Sturmian bounds for H₈⁷⁺ as a piece of the diamond lattice

Nuclei 1–8, each of charge 1, are fixed at (0,2,3), (1,3,4), (2,2,1), (2,4,3), (3,1,0), (3,3,2), (4,0,1) and (5,1,2), in units of 2/√3. An electron in ℝ³, at distances r₁, …, r₈ from them, has H = −½Δ − 1/r₁ − … − 1/r₈ in atomic units. We enclose its ground energy E.

Bounds are rounded outwards (lower ones down, upper ones up), and the ratios Mv/v up for E's lower bound and down for its upper one. Gaps and percentages of −E come from the printed bounds.

The point group C₂ makes the sites within {1,8}, {2,7}, {3,6} and {4,5} equivalent. The table gives the distances Rᵢⱼ, the potential of the other charges Zⱼ, and ⟨H⟩ (rounded up) in each nucleus's own 1s orbital. Distances, overlaps and matrices are shown rounded, but used unrounded.
site | to 1 | to 2 | to 3 | to 4 | to 5 | to 6 | to 7 | to 8 | Σ Zⱼ/Rᵢⱼ | 1s energy
1 | 0 | 2 | 3.27 | 3.27 | 5.03 | 3.83 | 5.66 | 6 | 1.92 | −2.38
2 | 2 | 0 | 3.83 | 2 | 5.66 | 3.27 | 6 | 5.66 | 2.09 | −2.53
3 | 3.27 | 3.83 | 0 | 3.27 | 2 | 2 | 3.27 | 3.83 | 2.44 | −2.87
4 | 3.27 | 2 | 3.27 | 0 | 5.03 | 2 | 5.66 | 5.03 | 2.19 | −2.62
Site 3 gives E ≤ −2.87, and merging all 8 units of charge gives E ≥ −32.

In the inner product of −½Δ + k²/2, k/rᵢ = Σₙ Pᵢₙ/n, where Pᵢₙ projects on the n² Sturmians of shell n about site i (hydrogen orbitals, all with exponent k). So H ≥ −k²/2 exactly when K = Σ ZᵢPᵢₙ/n is at most k (Birman–Schwinger). Past shell N, replacing 1/n by 1/(N+1) raises K and gives a lower bound on E, while replacing it by 0 gives an upper bound. As Σₙ Pᵢₙ = 1, either leaves a finite matrix.

For N = 1, K ≤ 4 + ½Σ ZᵢPᵢ₁, and that sum's nonzero eigenvalues are those of Mᵢⱼ = S(Rᵢⱼ)Zⱼ, with the overlap S(R) = (1+kR)e^(−kR). For a positive v, the top one lies between the least and greatest (Mv)ᵢ/vᵢ (Collatz–Wielandt). At k = 4.6, S(2) = 0.0010 and the rest are under 0.0005. With v = 1 the greatest ratio is 1.003. So K ≤ 4 + 1.003/2 ≤ 4.6, and E ≥ −10.58.
For the upper bound, K ≥ Σ ZᵢPᵢ₁. At k = 1.47, S(2) = 0.208, S(3.27) = 0.048, S(3.83) = 0.024, S(5.03) = 0.0051, S(5.66) = 0.0023 and S(6) = 0.0015. Here are M, with its columns summed over equivalent sites, and a v:
M | 1,8 | 2,7 | 3,6 | 4,5 | v | Mv/v
1 | 1.001 | 0.211 | 0.071 | 0.053 | 2 | 1.601
2 | 0.211 | 1.001 | 0.071 | 0.211 | 3 | 1.541
3 | 0.071 | 0.071 | 1.208 | 0.256 | 5 | 1.484
4 | 0.053 | 0.211 | 0.256 | 1.005 | 4 | 1.509
So K reaches 1.484 ≥ 1.47, and E ≤ −1.08045.

More shells, with k tuned, give these bounds in interval arithmetic. Only functions invariant under C₂ are needed, as the ground state is positive.
N | functions | tail 8/(N+1) | lower | upper | gap/(−E) | time
1 | 4 | 4 | −10.2 | −1.1 | 293% | 50 ms
2 | 20 | 8/3 | −5.61 | −1.60 | 129% | 60 ms
3 | 56 | 2 | −4.00 | −2.08 | 62% | 60 ms
4 | 120 | 8/5 | −3.44 | −2.47 | 31% | 90 ms
6 | 364 | 8/7 | −3.17 | −2.98 | 6.1% | 0.2 s
8 | 816 | 8/9 | −3.138 | −3.093 | 1.4% | 1.7 s
10 | 1540 | 8/11 | −3.130 | −3.109 | 0.68% | 5.5 s
From N = 6 to 10 the gap falls like N^−4.3. The upper bound passes site 3's −2.87 by N = 6. An uncertified Ritz calculation in 380 Gaussians gives −3.122.

A cut only misprices the weight beyond it. Here, uncertified, are the N = 10 trial state's weights ⟨Pᵢₙ⟩ in percent, the Gaussians' ⟨1/rᵢ⟩ = −∂E/∂Zᵢ, and the same derivative of the N = 2 lower bound.
site | n=1 | 2 | 3 | 4 | 5 | 6 | 7 | n>7 | ⟨1/rᵢ⟩ | at N=2
1 | 0.5 | 2.1 | 7.2 | 17.9 | 28.7 | 25.9 | 11.1 | 6.6 | 0.303 | 1.14
2 | 1.3 | 3.9 | 9.7 | 18.1 | 24.2 | 22.1 | 11.9 | 8.8 | 0.326 | 1.29
3 | 23.8 | 29.8 | 24.9 | 14.3 | 4.7 | 1.3 | 0.4 | 0.8 | 0.766 | 1.57
4 | 5.0 | 11.3 | 20.3 | 24.7 | 19.3 | 10.3 | 4.6 | 4.5 | 0.447 | 1.45
So ⟨−½Δ⟩ ≈ −3.122 + 2×0.303 + 2×0.326 + 2×0.766 + 2×0.447 ≈ 0.56. Cutting only some sites from 8 shells to 2 drops the lower bound from −3.138 to −3.631 for {1,8} (16% of −E), −3.610 for {2,7} (15%), −3.441 for {4,5} (9.7%) and −3.301 for {3,6} (5.2%).

Changing the charge of {3,6}, at N = 8:
charge | E
0.25 | [−2.342, −2.265]
0.5 | [−2.544, −2.479]
0.75 | [−2.797, −2.750]
1 | [−3.138, −3.093]
1.25 | [−3.570, −3.496]
1.5 | [−4.08, −3.94]
E is concave in it, with slope −2⟨1/r₃⟩. So the chords from 1 to 0.75 and 1.25 prove 0.59 ≤ ⟨1/r₃⟩ ≤ 0.954.